Blume–Capel model on the close-packed bilayer, with J₁, J₁′, h and D

The infinite close-packed bilayer consists of the integer points (x, y, z) with z = 0 or 1 and x − y ≡ z mod 3, with metric R² = x² + xy + y² + 2z². Each site has a spin S = 0 or ±1, and H = Σ J SᵢSⱼ + Σ D Sᵢ² − Σ h Sᵢ, counting each pair once, with couplings labelled by symmetry class.

class | R² | example | pairs per site
1 | 3 | (0,0,0) to (1,1,0), Δz = 0 | 3
1′ | 3 | (0,0,0) to (1,0,1), Δz = ±1 | 3/2

Bound the ground-state energy per site, E₀, for (J₁, J₁′, h, D) = (4, 2, 24, −1), (12, 7, 28, 21), (4, 1, 1, 3) and (6, −4, 3, 5).

With spatial averages M = ⟨S⟩, Q = ⟨S²⟩ and C = ⟨SᵢSⱼ⟩, the energy per site is E = 3J₁C₁ + (3/2)J₁′C₁′ − hM + DQ. An inequality that holds in every state of a small cluster can be averaged over all the cluster's symmetry images. That makes it a linear constraint on these moments in any configuration, periodic or not. Below, a, b, c, … are the values on a cluster's sites, in order, and brackets give the classes of their pairs. Each step adds a constraint that the last optimum violates, and minimizes E again. The steps were picked from a wider search, with the final certificate known.

For (4, 2, 24, −1), E = −24M − Q + 12C₁ + 3C₁′. Term by term, E ≥ −40 at the moments (M, Q, C₁, C₁′) = (1, 1, −1, −1).
On the pair a (0,0,0), b (1,1,0) [in class 1], the integer N = a+b has ⟨N⟩ = 2M and ⟨N²⟩ = 2Q + 2C₁, so (N−1)(N−2) ≥ 0 gives L₁ = 1 − 3M + Q + C₁ ≥ 0. It was −2 at the last optimum; now linear programming gives E ≥ −24 at (1/3, 1, −1, −1).
On the sites of L₁, (a+b)(a+b−1) ≥ 0 gives L₂ = −M + Q + C₁ ≥ 0. It was −1/3; now E ≥ −22 at (1/2, 1, −1/2, −1).
On (0,0,0), (1,0,1) [in class 1′], (a+b)(a+b−1) ≥ 0 gives L₃ = −M + Q + C₁′ ≥ 0. It was −1/2; now E ≥ −41/2 at (1/2, 1, −1/2, −1/2).
On the sites of L₁, −a − b + ab ≥ −1 in all 3² states, so L₄ = 1 − 2M + C₁ ≥ 0. It was −1/2; now E ≥ −16 at (0, 1, −1, −1).
On the equilateral triangle a (0,0,0), b (1,1,0), c (−1,2,0) [all pairs in class 1], (a+b+c)(a+b+c−1) ≥ 0 gives L₅ = −M + Q + 2C₁ ≥ 0. It was −1; now E ≥ −15 at (1/3, 1, −1/3, −2/3).
On the sites of L₃, −a − b + ab ≥ −1 in all 3² states, so L₆ = 1 − 2M + C₁′ ≥ 0. It was −1/3; now E ≥ −14 at (1/3, 1, −1/3, −1/3).
On the regular tetrahedron a (2,−1,0), b (0,0,0), c (1,1,0), d (1,0,1) [ab, ac, bc in class 1; ad, bd, cd in 1′], N = a+b+c+d has ⟨N⟩ = 4M and ⟨N²⟩ = 4Q + 6C₁ + 6C₁′, so (N−1)(N−2) ≥ 0 gives L₇ = 1 − 6M + 2Q + 3C₁ + 3C₁′ ≥ 0. It was −1; now E ≥ −13 at (1/2, 1, 0, 0).
The certificate is E + 13 = 9L₄ + L₇ + 3(1 − Q), in which no term is negative. From above, a search of periodic cells suggests S = −1 at (0,0,0), (0,2,1); otherwise S = +1, with periods (2,2,0), (−2,4,0) (8-site cell). Per cell SᵢSⱼ sums to 0 over 24 and 0 over 12 pairs, which matches the optimum, so E₀ = −13.
Relative to the ordering energy (a uniformly random configuration’s energy minus this one’s), −2/3 + 13 = 37/3, the gap went 219%, 89%, 73%, 61%, 24%, 16%, 8.1%, 0, and dropping one constraint reopens it to 29% (L₄) or 8.1% (L₇). For general couplings the multipliers are (h − 3J₁′)/2 on L₄, (h − 6J₁)/2 on L₆, (6J₁ + 3J₁′ − h)/6 on L₇ and (6J₁ + 3J₁′ − h − 3D)/3 on (1 − Q). Varying h alone, the proof holds for 24 ≤ h ≤ 30. Above 30 the structure is beaten by S = +1 everywhere, with moments (1, 1, 1, 1).

For (12, 7, 28, 21), E = −28M + 21Q + 36C₁ + (21/2)C₁′. With L₁ to L₇, E ≥ −39/8 at (−3/8, 5/8, −1/2, −1).
On (0,0,0), (1,1,0), (1,0,1) [ab in 1; ac, bc in 1′], (a+b+c)(a+b+c−1) ≥ 0 gives L₈ = −3M + 3Q + 2C₁ + 4C₁′ ≥ 0. It was −2; now E ≥ −9/4 at (0, 1, −1/2, −1/2).
On the sites of L₇, N = a+b+c+d has ⟨N⟩ = 4M and ⟨N²⟩ = 4Q + 6C₁ + 6C₁′, so N(N−1) ≥ 0 gives L₉ = −2M + 2Q + 3C₁ + 3C₁′ ≥ 0. It was −1; now E ≥ −7/4 at (1/4, 1/4, 0, 0).
The certificate is E + 7/4 = (3/2)L₃ + (27/2)L₅ + (7/4)L₇ + (5/4)L₉. Take S = +1 at (0,0,0), (0,2,1); otherwise S = 0, with periods (2,2,0), (−2,4,0) (8-site cell). Per cell SᵢSⱼ sums to 0 over 24 and 0 over 12 pairs, which matches the optimum, so E₀ = −7/4.
Relative to the ordering energy, 14 + 7/4 = 63/4, the gap went 20%, 3.2%, 0, and dropping one constraint reopens it to 62% (L₅), 11% (L₇) or 3.2% (L₉). Dropping just L₃ costs nothing. As Q = 1/4 + (6/5)L₃ + (3/5)L₅ − (1/4)L₇ − (3/20)L₉, any configuration within ε of E₀ has 1/4 − (1/7)ε ≤ Q ≤ 1/4 + (4/5)ε.

For (4, 1, 1, 3), E = −M + 3Q + 12C₁ + (3/2)C₁′. With L₁ to L₉, E ≥ −17/2 at (−1, 1, −1, −1/3).
On the sites of L₃, (a+b)(a+b+1) ≥ 0 gives L₁₀ = M + Q + C₁′ ≥ 0. It was −1/3; now E ≥ −8 at (−1, 1, −1, 0).
On the sites of L₅, (a+b+c)(a+b+c+1) ≥ 0 gives L₁₁ = M + Q + 2C₁ ≥ 0. It was −2; now E ≥ −13/4 at (0, 1, −1/2, −1/6).
On the sites of L₅, ab + ac + bc ≥ −1 in all 3³ states, so L₁₂ = 1 + 3C₁ ≥ 0. It was −1/2; now E ≥ −13/6 at (0, 2/3, −1/3, −1/9).
On the sites of L₇, a² + b² + c² + 2ab + 2ac + ad + 2bc + bd + cd ≥ 0 in all 3⁴ states, so L₁₃ = Q + 2C₁ + C₁′ ≥ 0. It was −1/9; now E ≥ −2 at (0, 2/3, −1/3, 0).
The certificate is E + 2 = (5/4)L₅ + (1/4)L₁₁ + 2L₁₂ + (3/2)L₁₃. Take S = −1 where 3x + z ≡ 0, 7 mod 9; S = +1 for 1, 6; otherwise S = 0 (6-site cell). Per cell SᵢSⱼ sums to −6 over 18 and 0 over 9 pairs, which matches the optimum, so E₀ = −2.
Relative to the ordering energy, 2 + 2 = 4, the gap went 163%, 150%, 31%, 4.2%, 0, and dropping one constraint reopens it to 10% (L₅), 8.3% (L₁₁), 25% (L₁₂) or 4.2% (L₁₃). The simpler choice of S = −1 where x + y ≡ 0 mod 2; otherwise S = +1 (4-site cell) has moments (0, 1, −1/3, −1/3), so the certificate's nonzero terms are L₅ = 1/3 and L₁₁ = 1/3, and it lies (5/4)·(1/3) + (1/4)·(1/3) = 1/2 above the lower bound.

For (6, −4, 3, 5), E = −3M + 5Q + 18C₁ − 6C₁′. With L₁ to L₁₃, E ≥ −26/3 at (0, 2/3, −1/3, 1).
On a (2,−1,0), b (0,0,0), c (3,0,0), d (1,1,0), e (−1,2,0), f (2,2,0), g (0,3,0), k (1,0,1), l (2,1,1), m (0,2,1), add these lines, whose means follow the arrows:
  k + l + m − (a + b + c + e + f + g) − 3d → −6M
  5d² + a² + b² + c² + e² + f² + g² + k² + l² + m² → 14Q
  4(ad + bd + cd + de + df + dg) + 2(ab + ac + be + cf + eg + fg + kl + km + lm) → 42C₁
  −2(ak + bk + cl + dk + dl + dm + em + fl + gm) → −18C₁′
Over 3¹⁰ states the least sum is −6, so L₁₄ = 3 − 3M + 7Q + 21C₁ − 9C₁′ ≥ 0. It was −25/3; now E ≥ −10/3 at (1/3, 1, −1/3, 2/9).
On the sites of L₁₄, add:
  k + l + m − 2(a + b + c + e + f + g) − 4d → −13M
  4d² + a² + b² + c² + e² + f² + g² + k² + l² + m² → 13Q
  4(ad + bd + cd + de + df + dg) + 3(ac + be + fg) + 2(ab + cf + eg + kl + km + lm) → 45C₁
  −2(ak + bk + cl + dk + dl + dm + em + fl + gm) → −18C₁′
Over 3¹⁰ states the least sum is −9, so L₁₅ = 9 − 13M + 13Q + 45C₁ − 18C₁′ ≥ 0. It was −4/3; now E ≥ −29/9 at (1/6, 5/6, −1/3, 4/27).
The certificate is E + 29/9 = (5/12)L₅ + (35/36)L₁₂ + (1/2)L₁₄ + (1/12)L₁₅. Take S = −1 where x + y + z ≡ 0 mod 2; otherwise S = +1 (4-site cell). Per cell SᵢSⱼ sums to −4 over 12 and 2 over 6 pairs, and the moments are (0, 1, −1/3, 1/3), so −29/9 ≤ E₀ ≤ −3. The gap, (5/12)·(1/3) + (1/12)·1 = 2/9, comes from L₅ = 1/3 and L₁₅ = 1. The search did not close it.
Relative to the ordering energy, 10/3 + 3 = 19/3, the gap went 89%, 5.3%, 3.5%, and dropping one constraint widens it to 4.7% (L₅), 10% (L₁₂), 12% (L₁₄) or 5.3% (L₁₅). The simpler choice of S = 0 everywhere has moments (0, 0, 0, 0), so the certificate's nonzero terms are L₁₂ = 1, L₁₄ = 3 and L₁₅ = 9, and it lies (35/36)·1 + (1/2)·3 + (1/12)·9 = 29/9 above the lower bound.

The searches whose results were kept took 1 s.